Charge transfer with six strictly correlated electrons on 9 sites of a simple cubic lattice

A finite lattice model has six electrons, at most two per site. The sites are A (0,1,0), B (0,1,1), C (1,1,1), D (2,1,1), E (1,2,1), F (1,0,2), G (1,1,2), H (2,1,2), J (1,1,3). The softened Coulomb pair energy 240/(r + 1) is rounded to w = 120, 99, 88, 80, 74, 70, 63, 58 at squared distances r² = 1, 2, 3, 4, 5, 6, 8, 10. A pair on one site has w = 240. For 0 ≤ x ≤ 1 the mean occupations are ρ = A 0.7, B 0.8, C 0.6, D 1.3 − x, E x, F 1.1 − x, G 0.5, H 0.2 + x, J 0.8. A plan is a mixture of configurations (lists of occupied sites) with these means, and V(x) is the least mean repulsion of any plan.

The pair energies are
    A   B   C   D   E   F   G   H   J
A 240 120  99  74  88  70  74  63  58
B     240 120  80  99  88  99  74  74
C         240 120 120  99 120  99  80
D             240  99  88  99 120  74
E                 240  74  99  88  74
F                     240 120  99  99
G                         240 120 120
H                             240  99
J                                 240

Lower bounds. For a potential u on the sites, let c be the least of repulsion minus summed u over the 1554 configurations. Averaging over a plan gives V(x) ≥ c + Σ u_i ρ_i(x), a line of slope u_E + u_H − u_D − u_F. Each u below is optimal at the stated x, and a configuration that attains c is in brackets.
1. At x = 0, u = (0, 86, 143, 181, 45, 193, 137, 70, 25) has c = 1343 − 628 = 715 (ABCDFJ) and Σuρ = 704.7 − 259x, so V ≥ 1419.7 − 259x.
2. At x = 1, u = (0, 84, 136, 65, 66, 31, 130, 172, 18) has c = 1354 − 475 = 879 (ABCDHJ) and Σuρ = 381.2 + 142x, so V ≥ 1260.2 + 142x.
3. Lines 1 and 2 cross at x ≈ 0.40, where u = (0, 72, 129, 73, 45, 55, 123, 66, 15) has c = 1343 − 344 = 999 (ABCDFJ) and Σuρ = 377.1 − 17x, so V ≥ 1376.1 − 17x.
4. Lines 1 and 3 cross at x ≈ 0.18, where u = (0, 76, 133, 171, 45, 69, 127, 70, 19) has c = 1343 − 468 = 875 (ABCDFJ) and Σuρ = 531.5 − 125x, so V ≥ 1406.5 − 125x.
5. Lines 2 and 3 cross at x ≈ 0.73, where u = (0, 77, 144, 80, 66, 46, 138, 83, 18) has c = 1354 − 402 = 952 (ABCDHJ) and Σuρ = 402.6 + 23x, so V ≥ 1354.6 + 23x.
6. Lines 1 and 4 cross at x ≈ 0.10, where u = (0, 80, 137, 175, 45, 187, 131, 70, 19) has c = 1343 − 598 = 745 (ABCDFJ) and Σuρ = 674.1 − 247x, so V ≥ 1419.1 − 247x.
7. Lines 3 and 4 cross at x ≈ 0.28, where u = (0, 76, 133, 161, 45, 59, 127, 70, 19) has c = 1343 − 448 = 895 (ABCDFJ) and Σuρ = 507.5 − 105x, so V ≥ 1402.5 − 105x.
8. Lines 3 and 5 cross at x ≈ 0.54, where u = (0, 77, 138, 77, 58, 51, 132, 75, 11) has c = 1411 − 435 = 976 (ABCDGJ) and Σuρ = 390.4 + 5x, so V ≥ 1366.4 + 5x.
9. Lines 2 and 5 cross at x ≈ 0.79, where u = (0, 77, 136, 72, 66, 38, 130, 83, 18) has c = 1354 − 386 = 968 (ABCDHJ) and Σuρ = 374.6 + 39x, so V ≥ 1342.6 + 39x.
10. Lines 4 and 6 cross at x ≈ 0.10, where u = (0, 80, 137, 175, 45, 73, 131, 70, 19) has c = 1343 − 484 = 859 (ABCDFJ) and Σuρ = 548.7 − 133x, so V ≥ 1407.7 − 133x.
11. Lines 3 and 8 cross at x ≈ 0.44, where u = (0, 75, 145, 86, 58, 58, 139, 82, 18) has c = 1411 − 463 = 948 (ABCDGJ) and Σuρ = 422.9 − 4x, so V ≥ 1370.9 − 4x.
12. Lines 5 and 8 cross at x ≈ 0.66, where u = (0, 77, 144, 82, 64, 50, 138, 81, 16) has c = 1411 − 457 = 954 (ABCDGJ) and Σuρ = 407.6 + 13x, so V ≥ 1361.6 + 13x.

Upper bounds. At both ends, and wherever the highest line changes, a plan attains it:
x = 0: 0.2 ABDDFG + 0.2 ACDFGJ + 0.2 BCDFHJ + 0.1 ABCDFJ + 0.1 ABDDFJ + 0.1 ABDFGJ + 0.1 BCDFFJ costs 0.2·1493 + 0.2·1394 + 0.2·1413 + 0.1·1343 + 0.1·1381 + 0.1·1337 + 0.1·1536 = 1419.7.
Lines 1 and 6, x = 0.6/12 = 0.05: 0.25 BCDFHJ + 0.2 ABDDFG + 0.2 ACDFGJ + 0.15 ABCDFJ + 0.1 ABDFGJ + 0.05 ABDDFJ + 0.05 BDEFFJ costs 0.25·1413 + 0.2·1493 + 0.2·1394 + 0.15·1343 + 0.1·1337 + 0.05·1381 + 0.05·1438 = 1406.75.
Lines 6 and 10, x = 11.4/114 = 0.1: 0.2 ACDFGJ + 0.2 BCDFHJ + 0.1 ABCDFJ + 0.1 ABDDFG + 0.1 ABDDFJ + 0.1 ABDFGH + 0.1 ABDFGJ + 0.1 BCDEFJ costs 0.2·1394 + 0.2·1413 + 0.1·1343 + 0.1·1493 + 0.1·1381 + 0.1·1388 + 0.1·1337 + 0.1·1388 = 1394.4.
Lines 10 and 4, x = 1.2/8 = 0.15: 0.2 ABDFGH + 0.2 ACDFGJ + 0.15 BCDEFJ + 0.15 BCDFHJ + 0.1 ABCDFJ + 0.1 ABDDFJ + 0.05 ABDDGJ + 0.05 ABDFGJ costs 0.2·1388 + 0.2·1394 + 0.15·1388 + 0.15·1413 + 0.1·1343 + 0.1·1381 + 0.05·1439 + 0.05·1337 = 1387.75.
Lines 4 and 7, x = 4/20 = 0.2: 0.2 ABDFGH + 0.2 ACDFGJ + 0.2 BCDEFJ + 0.1 ABCDFJ + 0.1 ABDDGJ + 0.1 ABDFHJ + 0.1 BCDFHJ costs 0.2·1388 + 0.2·1394 + 0.2·1388 + 0.1·1343 + 0.1·1439 + 0.1·1280 + 0.1·1413 = 1381.5.
Lines 7 and 3, x = 26.4/88 = 0.3: 0.3 BCDEFJ + 0.2 ABDFGH + 0.2 ACDFGJ + 0.1 ABCDHJ + 0.1 ABDFHJ + 0.1 ABDGHJ costs 0.3·1388 + 0.2·1388 + 0.2·1394 + 0.1·1354 + 0.1·1280 + 0.1·1348 = 1371.
Lines 3 and 11, x = 5.2/13 = 0.4: 0.3 BCDEFJ + 0.2 ABDFGH + 0.2 ABDGHJ + 0.1 ABCDHJ + 0.1 ACDFGJ + 0.1 ACEFHJ costs 0.3·1388 + 0.2·1388 + 0.2·1348 + 0.1·1354 + 0.1·1394 + 0.1·1309 = 1369.3.
Lines 11 and 8, x = 4.5/9 = 0.5: 0.2 ABDGHJ + 0.2 ACEFHJ + 0.2 BCDEFJ + 0.1 ABCDGJ + 0.1 ABCDHJ + 0.1 ABDFGH + 0.1 BDEFGH costs 0.2·1348 + 0.2·1309 + 0.2·1388 + 0.1·1411 + 0.1·1354 + 0.1·1388 + 0.1·1446 = 1368.9.
Lines 8 and 12, x = 4.8/8 = 0.6: 0.2 ABCDHJ + 0.2 ACEFHJ + 0.2 BDEFGH + 0.1 ABCDGJ + 0.1 ABDEGJ + 0.1 ABDGHJ + 0.1 BCEFHJ costs 0.2·1354 + 0.2·1309 + 0.2·1446 + 0.1·1411 + 0.1·1331 + 0.1·1348 + 0.1·1386 = 1369.4.
Lines 12 and 5, x = 7/10 = 0.7: 0.3 BCEFHJ + 0.2 ABDEGH + 0.2 ABDGHJ + 0.1 ABCDHJ + 0.1 ACDEGJ + 0.1 ACEFHJ costs 0.3·1386 + 0.2·1396 + 0.2·1348 + 0.1·1354 + 0.1·1398 + 0.1·1309 = 1370.7.
Lines 5 and 9, x = 12/16 = 0.75: 0.25 BCEFHJ + 0.2 ABDEGH + 0.15 ABDGHJ + 0.1 ABCDHJ + 0.1 ACEFHJ + 0.1 ACEGHJ + 0.05 ABDEGJ + 0.05 BCDEHJ costs 0.25·1386 + 0.2·1396 + 0.15·1348 + 0.1·1354 + 0.1·1309 + 0.1·1401 + 0.05·1331 + 0.05·1420 = 1371.85.
Lines 9 and 2, x = 82.4/103 = 0.8: 0.3 BCEFHJ + 0.2 ABDEGH + 0.2 ACEGHJ + 0.1 ABCDHJ + 0.1 ABDEHJ + 0.1 ABDGHJ costs 0.3·1386 + 0.2·1396 + 0.2·1401 + 0.1·1354 + 0.1·1284 + 0.1·1348 = 1373.8.
x = 1: 0.2 ABDEGH + 0.2 ACEGHJ + 0.2 BCEHHJ + 0.1 ABCEHJ + 0.1 ABDEHJ + 0.1 ABEGHJ + 0.1 BCEFHJ costs 0.2·1396 + 0.2·1401 + 0.2·1527 + 0.1·1355 + 0.1·1284 + 0.1·1349 + 0.1·1386 = 1402.2.
Mixing neighbouring plans attains it in between, so V is exact throughout. Its greatest sag below its end-to-end chord is 43.45, and relative to that the largest gap was 121% with 2 lines, 25% with 3, 18% with 4, 4.9% with 5 to 7, 1.6% with 8, 1.2% with 9 or 10 and 1.0% with 11.

At a kink two potentials are optimal, so their difference stops a combination of counts n from fluctuating:
x | slope | in every optimal plan
0.05 | −259 → −247 | n(AEH) = 1
0.1 | −247 → −133 | n(F) = 1
0.15 | −133 → −125 | n(AEHJ) = 2
0.2 | −125 → −105 | n(DF) = 2
0.3 | −105 → −17 | n(AE) − 21n(D) = −20
0.4 | −17 → −4 | 13n(CGH) + 10n(DE) − 3n(A) = 33, and also n(ABFJ) = 3
0.5 | −4 → 5 | 9n(B) + 7n(AE) − 2n(D) = 14, and also n(ABE) = 2
0.6 | 5 → 13 | 7n(F) + 6n(AB) + n(DJ) = 14, and also n(ABF) = 2
0.7 | 13 → 23 | n(EHJ) − n(D) − 2n(F) = 1, and also n(DF) = 1
0.75 | 23 → 39 | n(CDFG) = 2
0.8 | 39 → 142 | 89n(H) + 7n(B) − 7n(DF) = 89, and also n(H) = 1
For any bias b between −247 and −133, V(x) − bx is least at x = 0.1.